Is there a gap in a four-state chain with the moves 02 ↔ 20 and 13 ↔ 23?

Each site of an infinite chain has the states |0⟩, |1⟩, |2⟩, |3⟩, and H = Σhᵢ, where hᵢ acts on 2 consecutive sites as P₁ + P₂, with orthogonal projectors on
P₁: |02⟩ − 2|20⟩
P₂: |13⟩ − 3|23⟩
Bound Δ, the infimum of the positive spectrum over all finite defects and domain walls between zero-energy states.

All bounds are rounded outwards (lower ones down, upper ones up). The percentage after “at least” comes from the printed bounds, and is rounded down.

The moves conserve the counts N(1) + N(2) and N(3). Up to period 3, the repeating patterns on which no term acts are 0, 1, 2, 3, 01, 03, 12, 001, 003, 011, 031, 033, 112 and 122.

Upper bounds. H maps a finite defect in such patterns only to other shapes and positions of it, and any positive level among these is at least Δ (z is the Bloch phase per step, tried at ±1). A search of hundreds of defects for low levels gave these examples:
- …111 333… and …111 2 333… form a closed class, which stays in place. On it 10H = [[1,−3], [−3,9]]. Here there is 1 zero mode, and the next level is 1.
- …111 01 333…, …111 02 333… and …111 20 333… form a closed class, which stays in place. On it 10H = [[1,−3,0], [−3,11,−4], [0,−4,8]]. Here there is 1 zero mode, and the next level is (10 − 3√2)/10 ≤ 0.5758.
- …000 2 000… only hops, in steps of 1. On it 5H = 5 − 2z − 2z⁻¹. At z = 1 this is 1/5.

On 3 sites, h₁+h₂ splits the strings on which it acts into connected classes:
002 020 200 (and 1 more with this spectrum): [[1,−2,0], [−2,5,−2], [0,−2,4]]/5, eigenvalues 0, 3/5, 7/5
013 023 203: [[1,−3,0], [−3,11,−4], [0,−4,8]]/10, characteristic polynomial x(50x² − 100x + 41), eigenvalues 0, (10 − 3√2)/10, (10 + 3√2)/10
021 201 (and 9 more with this spectrum): [[1,−2], [−2,4]]/5, eigenvalues 0, 1

Lower bounds. Let εₘ be the least nonzero level of m consecutive terms with open ends. Terms more than 1 apart commute, so their products are ≥ 0, and ‖h‖ ≤ 1. Squaring the block and adding its translates, as Knabe did, then gives Δ ≥ (mεₘ − 1)/(m − 1). Gosset and Mozgunov's weights j(m + 1 − j) on the terms give (35/32)(ε₅ − 1/7) at m = 5. A semidefinite program also finds a γ for which H² − γH splits into positive m-term pieces and positive distant products, so Δ ≥ γ.
m | largest matrix | εₘ ≥ | in the class of | Knabe | Gosset–Mozgunov | unknowns in the program | γ | seconds
2 | 3 | 0.5757 | 013 | 0.1514 | 0.1514 | 2 | 0.199999 | 0.03
3 | 6 | 0.4169 | 0013 | 0.125 | 0.162 | – | not run | 0.01
4 | 10 | 0.3415 | 00013 | 0.122 | 0.168 | – | not run | 0.04
5 | 20 | 0.2997 | 000013 | 0.124 | 0.171 | – | not run | 0.1

A short certificate, checked exactly, is M = {h₁,h₂} + ΣᵢΣ_P aᵢ(P) Pᵢ ≥ 0, where h = ΣP:
projector | a₁, a₂ | 1 − Σa
P₁ | 2/5, 2/5 | 1/5
P₂ | 1/3, 7/15 | 1/5
The anticommutators have total weight 1 at distance 1, as in H², and farther terms commute and have products ≥ 0. So the translates of M add up to at most H² − (1/5)H, and Δ ≥ 1/5. On each class of connected states on which a term acts, M is
002 020 200 (and 1 more with this spectrum): [[2,−6,4], [−6,18,−12], [4,−12,8]]/25, eigenvalues 0 (×2), 28/25
013 023 203: [[7,−30,18], [−30,129,−78], [18,−78,48]]/150, characteristic polynomial x(7500x² − 9200x + 41), eigenvalues 0, 0.00447, 1.22
021 201 (and 2 more with this spectrum): [[2,−4], [−4,8]]/25, eigenvalues 0, 2/5
113 123 (and 2 more with this spectrum): [[7,−21], [−21,63]]/150, eigenvalues 0, 7/15
130 230 (and 3 more with this spectrum): [[1,−3], [−3,9]]/30, eigenvalues 0, 1/3

The certificate meets the last defect's level, so Δ = 1/5 exactly. The level ε₅ exceeds Δ by at least 49%.